Ground-state energy in 4 dimensions of jellium with the softened repulsion 1/(r² + 0.25)

Identical classical particles lie in 4 dimensions at mean density 1, with the pair energy v(r) = 1/(r² + 0.25). A uniform neutralizing background removes the k = 0 Fourier component. Bound e₀, the infimum of the energy per particle e over all periodic configurations, with any cell and any number of particles in it.

Bounds are rounded outwards (lower ones down, upper ones up). Gaps come from the printed bounds.

The potential is a mixture of Gaussians, v = ∫ exp(−τr²) dμ with dμ = exp(−0.25τ) dτ. Each is positive and has a positive transform, so it contributes at least the larger of 0 and [(π/τ)² − 1]/2, before the background is subtracted. So split v at τ = π into the narrow part s and the wide part w, with ŵ(k) = ∫₀^π (π/τ)² exp(−π²k²/τ) dμ. Poisson summation gives
e = b + ½ Σ n s(r) + ½ Σ m ŵ(k),
where n is the mean number of partners at distance r, m ≥ 0 is the Bragg intensity at |k| > 0 (1 for each reciprocal vector of a lattice), and transforms use exp(−2πik·x). Both sums are nonnegative, as in Onsager's argument, so e₀ ≥ b = [−ŝ(0) − w(0)]/2 ≈ (−0.645432 − 2.176247)/2, which rounds down to −1.410840.

Crystals, with both sums taken over all shells and their tails bounded:
crystal | first two r (n) | ½ Σ n s | first two k (m) | ½ Σ m ŵ | e, at most
D₄ | 1.189 (24), 1.682 (24) | 0.038922 | 1.189 (24), 1.682 (24) | 0.052213 | −1.31970
A₄* | 1.094 (10), 1.34 (20) | 0.044834 | 1.156 (20), 1.636 (30) | 0.059178 | −1.30682
A₄ | 1.156 (20), 1.636 (30) | 0.04353 | 1.094 (10), 1.34 (20) | 0.06185 | −1.30546
ℤ⁴ | 1 (8), 1.414 (24) | 0.06778 | 1 (8), 1.414 (24) | 0.09925 | −1.24381

The sums can't both be small. For any radial Schwartz function g, Σ n g(r) − Σ m ĝ(k) = ĝ(0) − g(0), so g ≤ s and ĝ ≥ −ŵ give Cohn and Kumar's bound e₀ ≥ b + [ĝ(0) − g(0)]/2. One shell, the same in r and k, satisfies this identity for every cubic in x = πr² times e⁻ˣ if x² − 6x + 6 = 0 and n = m = eˣ/(x − 1). The larger root is x = 4.732, so r = 1.2273 and n = 30.42. A cubic can thus gain at most (30.42/2)(0.002287 + 0.003023), which rounds up to 0.0808. With x = πr² and y = πk², the transform takes x, x², x³ times e⁻ˣ to 2 − y, 6 − 6y + y², 24 − 36y + 12y² − y³ times e⁻ʸ. So
g = (−0.144 + 0.0163x + 0.0589x² − 0.00938x³) e⁻ˣ has
ĝ = (0.01688 − 0.03202y − 0.05366y² + 0.00938y³) e⁻ʸ.
Interval arithmetic proves both inequalities for this pair, which gains 0.08044: e₀ ≥ −1.331.

Optimized polynomials, verified in the same way. Gaps are relative to the correlation energy, 1.320, by which the upper bound undercuts the 0 of uncorrelated particles. The shells (uncertified) are the first with a weight over 0.001 in the relaxed optimum, the cheapest n, m ≥ 0 that obey Poisson's formula to that degree. No configuration need have them.
degree | r (n) | k (m) | lower bound | gap | seconds
3 | 1.227 (30.4) | 1.227 (30.4) | −1.3301 | 0.79% | 0.06
7 | 1.207 (26.9), 1.938 (101) | 1.207 (26.9), 1.938 (101) | −1.32420 | 0.34% | 0.1
11 | 1.204 (26.5), 1.904 (83.1) | 1.204 (26.5), 1.904 (83.1) | −1.32365 | 0.30% | 0.1
19 | 1.204 (26.4), 1.891 (76.1) | 1.204 (26.4), 1.891 (76.1) | −1.32348 | 0.29% | 0.2
31 | 1.204 (26.4), 1.89 (75.7) | 1.204 (26.4), 1.89 (75.7) | −1.32347 | 0.29% | 0.2
So −1.32347 ≤ e₀ ≤ −1.31970.

On the D₄ crystal, the slack n (s − g)/2 or m (ŵ + ĝ)/2 of the last g is shared as 4.3% at r = 1.189, 37.6% at r = 1.682, 6.6% at r = 2.06, 4.9% at k = 1.189, 39.1% at k = 1.682, 6.7% at k = 2.06 and 0.8% farther out.

With the g of degree 31, Σ n (s − g) is at most twice the gap of 0.00377 in any configuration at least as good as the best crystal here. For r ≤ 0.95, s − g ≥ 0.013, so a particle averages at most 0.58 partners there, where an ideal gas has 4.0.